A biaxial molecular magnet of spin 12 in a field along its hard axis: bounds from sums of squares

A giant spin has the anisotropy D S_z² + E′(S_x² − S_y²), with D = 1 and E′ = 0.3, so that y is its easy axis and z its hard one. The Zeeman field is (0, 0, 2.5). On the 25 states of S = 12, with [S_x, S_y] = iS_z,
H = 0.3 S_x² − 0.3 S_y² + S_z² − 2.5 S_z.
Bound the lowest eigenvalue E.

Bounds are rounded outwards (lower ones down, upper ones up). Gaps and percentages come from the printed numbers, unless stated otherwise.

A coherent state along the unit vector n has ⟨S_x²⟩ = 138 n_x² + 6, so ⟨H⟩ = 41.4 n_x² − 41.4 n_y² + 138 n_z² − 30 n_z + 6. At n = (0, √0.9936, 0.08), E ≤ −36.651. At the unrounded minimum the curvatures of ⟨H⟩/S are 13.80 and 29.69, so harmonic fluctuations would lower its −36.6542 by (√29.69 − √13.80)²/4, to −37.4059 (uncertified). With m the projection on the unrounded best n, the states m = 11 and 10 lie 21.7 and 41.6 above m = 12, and |⟨12|H|10⟩| ≈ 5.74. Mixing m ≥ 10 gives E ≤ −37.4315, m ≥ 8 gives E ≤ −37.4727 and m ≥ 4 gives E ≤ −37.4749.

Berezin–Lieb. H is an integral over coherent-state projectors, which resolve the identity, of a function found by S_x → 13 n_x and S_x² → 13·13.5 n_x² − 6.5. So E is at least that function's minimum on the sphere. The function is 52.65 n_x² − 52.65 n_y² + 175.5 n_z² − 32.5 n_z − 6.5. Adding 52.65 (n² − 1) and completing squares, E ≥ −6.5 − 52.65 − 16.25²/228.15 ≥ −60.308.

Real squares. Adding 0.3 times the Casimir S_x² + S_y² + S_z² = 156 gives H + 46.8 = 0.6 S_x² + 1.3 S_z² − 2.5 S_z. Completing each square, E ≥ −46.8 − 1.25²/1.3 ≥ −48.002. Equality would need the sharp values S_x = 0 and S_z ≈ 0.962, against ΔS_x ΔS_y ≥ |⟨S_z⟩|/2 ≈ 0.481. Complex squares A†A, with A linear in the spin, could also use the commutators, but here the best of them give only −48.002.

Diagonalization gives E ≤ −37.474989, which is about 0.821 below the best coherent state's −36.6542. Gaps are shares of that 0.821. The harmonic estimate is too high by 8.4%. The best sums of squares of polynomials of degree d in the spin give these bounds, beside the (uncertified) moments of their dual solutions. Each row has its own certificate, which isn't printed.
d | operators | E ≥ | gap | ⟨S_x²⟩ | ⟨S_y²⟩ | ⟨S_z²⟩ | ⟨S_z⟩ | time
1 | 4 | −48.001030 | 1282% | 0.001 | 155.08 | 0.92 | 0.96 | 20 ms
2 | 9 | −37.547314 | 8.8% | 9.19 | 142.03 | 4.77 | 0.99 | 50 ms
3 | 16 | −37.475272 | 0.034% | 8.93 | 142.11 | 4.95 | 0.99 | 0.2 s
4 | 25 | −37.475007 | 0.0022% | 8.93 | 142.12 | 4.95 | 0.99 | 0.4 s
exact | – | −37.474990 | – | 8.93 | 142.12 | 4.95 | 0.99 | –

For other spins, with the linear terms multiplied by S/12, the energy, that scale and each method's gap are below. The row S = 12 uses the figures above, and the others unrounded ones.
S | E ≤ | scale | Berezin–Lieb | real squares | d = 1 | d = 2
3 | −1.121 | 0.281 | 2257% | 909% | 908% | 26%
6 | −7.660 | 0.432 | 2745% | 1212% | 1212% | 19%
12 | −37.474 | 0.821 | 2781% | 1282% | 1282% | 8.8%
24 | −163.715 | 1.61 | 2788% | 1314% | 1314% | 4.2%
48 | −682.609 | 3.18 | 2789% | 1329% | 1329% | 2.1%